Spin-1 Ising chain, with J₁, J₂, K₂ and D

An infinite chain has spins S = 0 or ±1. The energy is the sum over i of w = J₁Sᵢ₋₁Sᵢ + J₂Sᵢ₋₂Sᵢ + K₂Sᵢ₋₂²Sᵢ² + DSᵢ². Bound the least energy per site, E₀, over all sequences, for (J₁, J₂, K₂, D) = (−1, 1, 1, −1), (2, 1, 2, −2) and (2, −2, 4, −1).

A sequence is a walk v → v′ on 9 states, the last two symbols, and w(x) is the cost of appending x. For any function u, u(v′) − u(v) telescopes, so E₀ ≥ min [w + u(v′) − u(v)] over all steps. Any cycle's mean cost is an upper bound, and the best u reaches the minimum mean cycle.

For (−1, 1, 1, −1), no step is cheaper than appending − to +−, so E₀ ≥ −1 − 1 + 1 − 1 = −2. Howard's policy iteration chooses one step p from each state, at first the cheapest. It keeps the best cycle, reroutes the states that miss it, and solves u(v) = w − (cycle mean) + u(v′) along p. The next round takes the steps of least w + u(v′). The table gives each round's p, after rerouting, and its u.

v | w(+) | w(0) | w(−) | p₁ | u₁ | p₂ | u₂ | p₃ | u₃
++ | 0 | 0 | 0 | + | 0 | 0 | 4/5 | 0 | 0
+0 | 1 | 0 | −1 | − | −5 | − | 0 | − | −1
+− | 2 | 0 | −2 | − | −4 | − | 1/5 | − | −1
0+ | −2 | 0 | 0 | + | −2 | 0 | 4/5 | + | −1
00 | −1 | 0 | −1 | + | −3 | − | 0 | − | −1
0− | 0 | 0 | −2 | − | −4 | − | 1/5 | − | −1
−+ | −2 | 0 | 2 | + | −2 | 0 | 4/5 | + | −1
−0 | −1 | 0 | 1 | + | −3 | + | 3/5 | + | −1
−− | 0 | 0 | 0 | + | −2 | 0 | 7/5 | 0 | 0

Gaps are relative to the full range of the energy per site, from the minimum to the maximum mean cycle, 3.
Round 1: repeating (+) gives E₀ ≤ 0. The worst step, ++ → +0, gives E₀ ≥ −5, a gap of 167%.
Round 2: repeating (−−0+0) gives E₀ ≤ −4/5. A worst step, 0+ → ++, gives E₀ ≥ −2 + 4/5 − 4/5 = −2, a gap of 40%.
Round 3: repeating (0−−0++) gives E₀ ≤ −1. Take u = u₃. Then no excess Δ = w + u(v′) − u(v) + 1 is negative:

v | u | Δ(+) | Δ(0) | Δ(−)
++ | 0 | 1 | 0 | 0
+0 | −1 | 2 | 1 | 0
+− | −1 | 3 | 1 | 0
0+ | −1 | 0 | 1 | 1
00 | −1 | 0 | 1 | 0
0− | −1 | 1 | 1 | 0
−+ | −1 | 0 | 1 | 3
−0 | −1 | 0 | 1 | 2
−− | 0 | 0 | 0 | 1

Δ vanishes along −− → −+ → ++ → +− → −−, which repeats (++−−), so E₀ = K₂ + D − J₂ = −1. Other cycles, such as (++0−−) and (++−−0), have no excess either. In all, 10 steps on 8 states lie on such cycles. The largest eigenvalue of their adjacency matrix is the root 1.3247 of x³ − x − 1, whose logarithm, 0.281, is the residual entropy per site. Now vary D alone. As E₀ is concave, certificates at the crossings and limits (not shown) prove the whole table.

a ground state | E₀ | range
(++−−) | D | D ≤ −1
(++0−−0) | (2D − 1)/3 | −1 ≤ D ≤ 1/2
(0) | 0 | D ≥ 1/2

For (2, 1, 2, −2), no step is cheaper than appending − to 0+, so E₀ ≥ −2 − 2 = −4.

v | w(+) | w(0) | w(−) | p₁ | u₁ | p₂ | u₂
++ | 3 | 0 | −3 | − | −2 | − | 1
+0 | 1 | 0 | −1 | − | −3 | − | 0
+− | −1 | 0 | 1 | + | 0 | 0 | 7/3
0+ | 0 | 0 | −4 | − | −3 | − | 0
00 | −2 | 0 | −2 | + | −4 | − | −1
0− | −4 | 0 | 0 | + | −3 | + | −2/3
−+ | 1 | 0 | −1 | − | 0 | 0 | 5/3
−0 | −1 | 0 | 1 | + | −3 | 0 | 2/3
−− | −3 | 0 | 3 | + | −2 | + | 1/3

Gaps are relative to the full range, 14/3.
Round 1: repeating (+−) gives E₀ ≤ −1. A worst step, +− → −0, gives E₀ ≥ −3, a gap of 43%.
Round 2: repeating (−+0) gives E₀ ≤ −5/3. Take u = u₂. Then no excess Δ = w + u(v′) − u(v) + 5/3 is negative:

v | u | Δ(+) | Δ(0) | Δ(−)
++ | 1 | 14/3 | 2/3 | 0
+0 | 0 | 8/3 | 2/3 | 0
+− | 7/3 | 0 | 0 | 2/3
0+ | 0 | 8/3 | 5/3 | 0
00 | −1 | 2/3 | 5/3 | 0
0− | −2/3 | 0 | 3 | 8/3
−+ | 5/3 | 2 | 0 | 4/3
−0 | 2/3 | 0 | 0 | 4/3
−− | 1/3 | 0 | 2 | 14/3

Δ vanishes along 0− → −+ → +0 → 0−, which repeats (+0−), so E₀ = (K₂ + 2D − J₁ − J₂)/3 = −5/3. The only other such cycle, (+−0), shares no state with it, so there is no residual entropy. Now vary D alone.

a ground state | E₀ | range
(+−) | 1 + D | D ≤ −4
(+0−) | (2D − 1)/3 | −4 ≤ D ≤ −1
(+00−) | (D − 1)/2 | −1 ≤ D ≤ 1
(0) | 0 | D ≥ 1

For (2, −2, 4, −1), no step is cheaper than appending − to 0+, so E₀ ≥ −2 − 1 = −3.

v | w(+) | w(0) | w(−) | p₁ | u₁
++ | 3 | 0 | 3 | 0 | 0
+0 | 1 | 0 | 5 | 0 | −1
+− | −1 | 0 | 7 | + | 0
0+ | 1 | 0 | −3 | − | −2
00 | −1 | 0 | −1 | + | −2
0− | −3 | 0 | 1 | + | −2
−+ | 7 | 0 | −1 | − | 0
−0 | 5 | 0 | 1 | 0 | −1
−− | 3 | 0 | 3 | 0 | 0

Round 1: repeating (+−) gives E₀ ≤ −1. Take u = u₁. Then no excess Δ = w + u(v′) − u(v) + 1 is negative:

v | u | Δ(+) | Δ(0) | Δ(−)
++ | 0 | 4 | 0 | 4
+0 | −1 | 1 | 0 | 5
+− | 0 | 0 | 0 | 8
0+ | −2 | 4 | 2 | 0
00 | −2 | 0 | 1 | 0
0− | −2 | 0 | 2 | 4
−+ | 0 | 8 | 0 | 0
−0 | −1 | 5 | 0 | 1
−− | 0 | 4 | 0 | 4

Δ vanishes along +− → −+ → +−, which repeats (+−), so E₀ = J₂ + K₂ + D − J₁ = −1. Other cycles, such as (+00−) and (+−00), have no excess either. In all, 10 steps on 7 states lie on such cycles. The largest eigenvalue of their adjacency matrix is the root 1.5437 of x³ − 2x² + 2x − 2, whose logarithm, 0.434, is the residual entropy per site. Now vary J₂ alone.

a ground state | E₀ | range
(+−) | 1 + J₂ | J₂ ≤ −2
(+00−) | −1 | −2 ≤ J₂ ≤ 3
(+0−) | −J₂/3 | 3 ≤ J₂ ≤ 9/2
(++−−) | 3 − J₂ | J₂ ≥ 9/2